Onsager's bound for 73 ions in a round harmonic trap

73 classical point ions move in three dimensions: 20 of kind A (charge q = 1, stiffness s = 1), 3 of kind B (charge q = 2, stiffness s = 6) and 50 of kind C (charge q = 3, stiffness s = 8). A pair at distance r has the energy qq′/r, and the trap gives each particle qsρ²/2, where ρ is its distance from the centre. Enclose the lowest energy E₀.

Bounds are rounded outwards (lower ones down, upper ones up). Percentage gaps come from the printed bounds.

Onsager's idea is to smear each charge over a ball of radius a. By Newton's theorem that can only lower the repulsions, and it adds the self-energy 3q²/(5a). The result is a charged fluid, whose energy is convex in its density, so it can't lie below the fluid's equilibrium.

The fluid. A layer that encloses the charge y balances at ρ³ = y/s, and adds (3/2)(sy²)^(1/3) per unit charge, whose integral is 0.9(sy⁵)^(1/3). Stiffer kinds lie inside, with empty gaps between them.
kind | y | ρ | energy
C | 0 to 150 | 0 to 2.657 | 7622.4
B | 150 to 156 | 2.924 to 2.962 | 467.8
A | 156 to 176 | 5.383 to 5.604 | 906.0
The total is 8996.2.

Smearing also raises a particle's trap energy by (3/10)qsa². The two costs are least at a³ = q/s, when the ball has the fluid's density, and then total 0.9q²/a. The table uses the unrounded a.
kind | a | cost each | cost in all
A | 1 | 0.9 | 18.0
B | 0.6934 | 5.1921 | 15.6
C | 0.7211 | 11.23245 | 561.6
Subtracting 595.2 gives E₀ ≥ 8401.0.

The best of 134 numerical descents gives 8401.0 ≤ E₀ ≤ 8426.4. Its particles lie at these ρ:
kind | fluid | crystal | 2a | median distance to the nearest particle of any kind
A | 5.38–5.60 | 20 at 5.46–5.47 | 2.00 | 3.38
B | 2.92–2.96 | 3 at 2.76–2.78 | 1.39 | 1.28
C | 0.00–2.66 | 9 at 0.99–1.19, 2 at 1.50, 39 at 2.11–2.21 | 1.44 | 1.19

Overlapping balls account for 5.7% of the gap (uncertified, from unrounded values): 6 BC pairs within 1.41, the closest at 1.28 (under 0.1%) and 179 CC pairs within 1.44, the closest at 1.12 (5.7%). The rest is the smeared crystal's energy above the fluid's. Relative to the correlation energy, 569.8, by which the crystal undercuts the 8996.2 of the fluid, the gap is 4.5%. Other shapes, each at its best size, do no better:
smearing | lower bound | gap
hollow spheres | 8371.3 | 9.7%
Gaussian clouds | 8380.8 | 8.0%
balls of one radius, 0.727 | 8399.2 | 4.8%

By the virial theorem the trap holds a third of E₀, so in any ground state its energy is between 2800.3 and 2808.8.